Bounds from the relative motion of a pair: 6 electrons (5 up, 1 down) in a 3D trap at coupling 2.3

In the 3D continuum and in oscillator units, 6 electrons (5 up, 1 down) have H = Σ (pᵢ² + rᵢ²)/2 + Σ 2.3/rᵢⱼ, with 15 pairs. Bound the lowest energy E.

Final and intermediate bounds are rounded outwards (lower ones down, upper ones up), with their coefficients rounded in the safe direction. Gaps come from the printed bounds.

1. Hall and Post's identity. Σ pᵢ² = ((Σ pᵢ)² + Σ (pᵢ − pⱼ)²)/6, and the same holds for positions. So H is the centre of mass, at 3/2, plus 1/3 of a sum over pairs of h = −∇² + r²/4 + 6.9/r. Total spin at least 2 makes at least 3·6·4/8 + 3 = 12 of the 15 pairs triplets on average, and those are odd in r. Odd levels lie higher, so that least number is the worst case.

2. The pair. If φu > 0 and Q = r(h − ε)(φu)/φ ≥ 0, then h ≥ ε at that angular momentum, by Barta's inequality. The polynomial u is the series solution of Q = 0, cut off and rounded down.
Even pairs are lowest at ℓ = 0.
ε = 4.8, φ = exp(−0.125r²): Q = −ru″ − (2 − 0.5r²)u′ + (6.9 − 4.05r + 0.1875r³)u.
Then u = 1 + 3.4r gives Q ≥ 0.1 + 19.4r − 12.1r² + 0.187r³ + 0.637r⁴ ≥ r(r − 2.43)²(3.282 + 0.637r), term by term.
ε = 5.10, φ = exp(−0.205r²): Q = −ru″ − (2 − 0.82r²)u′ + (6.9 − 3.87r + 0.0819r³)u.
Then u = 1 + 3.45r + 3.32r² gives Q ≥ 0.015r + 12.38r² − 7.322r³ + 0.2825r⁴ + 0.2719r⁵ ≥ r²(r − 2.670)²(1.7344 + 0.2719r), term by term.
ε = 5.198, φ = exp(−0.24r²): Q = −ru″ − (2 − 0.96r²)u′ + (6.9 − 3.758r + 0.0196r³)u.
Then u = 1 + 3.45r + 3.341r² + 1.116r³ gives Q ≥ 0.001r + 0.0078r² + 1.5792r³ − 0.91223r⁴ + 0.065483r⁵ + 0.021873r⁶ ≥ r³(r − 2.87)²(0.1910 + 0.021873r), term by term.
Odd pairs are lowest at ℓ = 1.
ε = 5.37, φ = r·exp(−0.185r²): Q = −ru″ − (4 − 0.74r²)u′ + (6.9 − 3.52r + 0.1131r³)u.
Then u = 1 + 1.7r gives Q ≥ 0.1 + 8.21r − 4.73r² + 0.113r³ + 0.192r⁴ ≥ r(r − 2.68)²(1.142 + 0.192r), term by term.
ε = 5.52, φ = r·exp(−0.23r²): Q = −ru″ − (4 − 0.92r²)u′ + (6.9 − 3.22r + 0.0384r³)u.
Then u = 1 + 1.72r + 0.864r² gives Q ≥ 0.02 + 0.008r + 2.005r² − 1.154r³ + 0.06604r⁴ + 0.03317r⁵ ≥ r²(r − 2.81)²(0.2524 + 0.03317r), term by term.
The first polynomials give E ≥ 3/2 + 4.8 + 4·5.37 = 27.78, and the last E ≥ 3/2 + 5.198 + 4·5.52 ≥ 28.77.

3. A tangent instead. 1/r is convex in r², so 1/r ≥ 3/(2d) − r²/(2d³) for any d > 0, which leaves a solvable oscillator. The sum of rᵢⱼ² is the particle number times the sum of squared distances from the centre of mass, so only the relative modes soften, to a frequency Ω. Here Ω² = 1 − 13.8/d³ and the constant is 51.75/d. Filling shells, the relative modes give at least (25/2)Ω. At and near the optimized d:
d = 2.5: Ω = √(1 − 13.8/2.5³) ≥ 0.3417 and E ≥ 3/2 + (25/2)·0.3417 + 51.75/2.5 ≥ 26.47
d = 2.8: Ω = √(1 − 13.8/2.8³) ≥ 0.6093 and E ≥ 3/2 + (25/2)·0.6093 + 51.75/2.8 ≥ 27.59
d = 3.5: Ω = √(1 − 13.8/3.5³) ≥ 0.8234 and E ≥ 3/2 + (25/2)·0.8234 + 51.75/3.5 ≥ 26.57

4. A trial state. Fill the unit oscillator's orbitals, labelled by Cartesian quanta: (0,0,0) (1,0,0) (0,1,0) (0,0,1) (1,1,0) for spin up; (0,0,0) for spin down. The pair distribution follows from the form factors ⟨a|e^(ik·r)|b⟩, quoted without e^(−x/2), where x = k²/2. Each mode contributes the Laguerre polynomial Lₙ(y) on the diagonal, and the squared modulus (m!/n!)y^(n−m)[Lₘ^(n−m)(y)]² between m < n quanta, with y half the square of that component of k. The squared form factors between different orbitals average to x/3 for (0,0,0)(1,0,0), (0,0,0)(0,1,0), (0,0,0)(0,0,1); x²/15 for (0,0,0)(1,1,0), (1,0,0)(0,1,0), (1,0,0)(0,0,1), (0,1,0)(0,0,1); x/3 − 2x²/15 + x³/35 for (1,0,0)(1,1,0), (0,1,0)(1,1,0); x³/105 for (0,0,1)(1,1,0).
Averaged over directions, the square of the diagonal form factors' sum is 36 − 20x + 11x²/3 − 26x³/105 + x⁴/105.
Exchange removes the sum of all squared moduli, 5 + 19x²/15 + 2x³/105 + x⁴/105 (spin up) and 1 (spin down).
Halving the rest, Σ⟨e^(ik·rᵢⱼ)⟩ = (15 − 10x + 1.2x² − 2x³/15)e^(−x). By Fourier transformation, xʲe^(−x) adds to ⟨rˢ⟩ the Gaussian's value times (−s/2)(1 − s/2)…(j − 1 − s/2).
In Σ⟨1/rᵢⱼ⟩ the powers of x count as 1, 1/2, 3/4, 15/8 times √(2/π), which gives (15 − 5 + 0.9 − 1/4)·√(2/π) ≤ 8.4975.
No particle can lose a quantum, so the centre of mass is in its ground state, and the relative motion has the oscillator energy 5 + 15/2 = 25/2, half of it kinetic.

5. The upper bound. Stretching only the relative coordinates by t gives ⟨H⟩ ≤ 3/2 + 25/(4t²) + 25t²/4 + 19.545/t. At t = 1.32, E ≤ 30.79.

Result: 28.77 ≤ E ≤ 30.79. Relative to the trial energy's rise above the free level, 30.79 − 14 = 16.79, the gaps are 17.9% (first polynomial), 12.0% (last polynomial) and 19.1% (tangent). The pair's numerical solution, which guided each ε, would raise 28.77 to 28.99 (uncertified).

Second case. 6 electrons (5 up, 1 down) have H = Σ (pᵢ² + rᵢ²)/2 + Σ 3/rᵢⱼ, with 15 pairs.

1. Hall and Post's identity. Σ pᵢ² = ((Σ pᵢ)² + Σ (pᵢ − pⱼ)²)/6, and the same holds for positions. So H is the centre of mass, at 3/2, plus 1/3 of a sum over pairs of h = −∇² + r²/4 + 9/r. Total spin at least 2 makes at least 3·6·4/8 + 3 = 12 of the 15 pairs triplets on average, and those are odd in r.

2. The pair.
Even pairs are lowest at ℓ = 0.
ε = 5.6, φ = exp(−0.115r²): Q = −ru″ − (2 − 0.46r²)u′ + (9 − 4.91r + 0.1971r³)u.
Then u = 1 + 4.5r gives Q ≥ 35.5r − 20.1r² + 0.197r³ + 0.886r⁴ ≥ r(r − 2.677)²(4.9406 + 0.886r), term by term.
ε = 5.86, φ = exp(−0.185r²): Q = −ru″ − (2 − 0.74r²)u′ + (9 − 4.75r + 0.1131r³)u.
Then u = 1 + 4.5r + 5.95r² gives Q ≥ 0.05r + 35.50r² − 19.35r³ + 0.5089r⁴ + 0.6729r⁵ ≥ r²(r − 2.855)²(4.3511 + 0.6729r), term by term.
ε = 5.99, φ = exp(−0.225r²): Q = −ru″ − (2 − 0.9r²)u′ + (9 − 4.64r + 0.0475r³)u.
Then u = 1 + 4.5r + 5.976r² + 3.079r³ gives Q ≥ 0.004r + 0.006r² + 10.786r³ − 5.7596r⁴ + 0.28386r⁵ + 0.14625r⁶ ≥ r³(r − 3.034)²(1.1713 + 0.14625r), term by term.
Odd pairs are lowest at ℓ = 1.
ε = 6.10, φ = r·exp(−0.18r²): Q = −ru″ − (4 − 0.72r²)u′ + (9 − 4.3r + 0.1204r³)u.
Then u = 1 + 2.2r gives Q ≥ 0.2 + 15.5r − 7.88r² + 0.120r³ + 0.264r⁴ ≥ r(r − 3.01)²(1.709 + 0.264r), term by term.
ε = 6.24, φ = r·exp(−0.21r²): Q = −ru″ − (4 − 0.84r²)u′ + (9 − 4.14r + 0.0736r³)u.
Then u = 1 + 2.25r + 1.61r² gives Q ≥ 0.01r + 7.065r² − 3.887r³ + 0.1656r⁴ + 0.1184r⁵ ≥ r²(r − 2.88)²(0.8475 + 0.1184r), term by term.
ε = 6.325, φ = r·exp(−0.24r²): Q = −ru″ − (4 − 0.96r²)u′ + (9 − 3.925r + 0.0196r³)u.
Then u = 1 + 2.25r + 1.63r² + 0.444r³ gives Q ≥ 0.025r + 0.00675r² + 0.7474r³ − 0.4199r⁴ + 0.03194r⁵ + 0.008702r⁶ ≥ r³(r − 2.97)²(0.08362 + 0.008702r), term by term.
The first polynomials give E ≥ 3/2 + 5.6 + 4·6.10 = 31.5, and the last E ≥ 3/2 + 5.99 + 4·6.325 = 32.79.

3. A tangent instead. Here Ω² = 1 − 18/d³ and the constant is 67.5/d. Filling shells, the relative modes give at least (25/2)Ω. At and near the optimized d:
d = 2.7: Ω = √(1 − 18/2.7³) ≥ 0.2924 and E ≥ 3/2 + (25/2)·0.2924 + 67.5/2.7 ≥ 30.15
d = 3: Ω = √(1 − 18/3³) ≥ 0.5773 and E ≥ 3/2 + (25/2)·0.5773 + 67.5/3 ≥ 31.21
d = 3.7: Ω = √(1 − 18/3.7³) ≥ 0.8028 and E ≥ 3/2 + (25/2)·0.8028 + 67.5/3.7 ≥ 29.77

4. A trial state. As in the last case.

5. The upper bound. Stretching only the relative coordinates by t gives ⟨H⟩ ≤ 3/2 + 25/(4t²) + 25t²/4 + 25.493/t. At t = 1.4, E ≤ 35.15.

Result: 32.79 ≤ E ≤ 35.15. Relative to the trial energy's rise above the free level, 35.15 − 14 = 21.15, the gaps are 17.3% (first polynomial), 11.2% (last polynomial) and 18.6% (tangent). The pair's numerical solution would raise 32.79 to 32.92 (uncertified).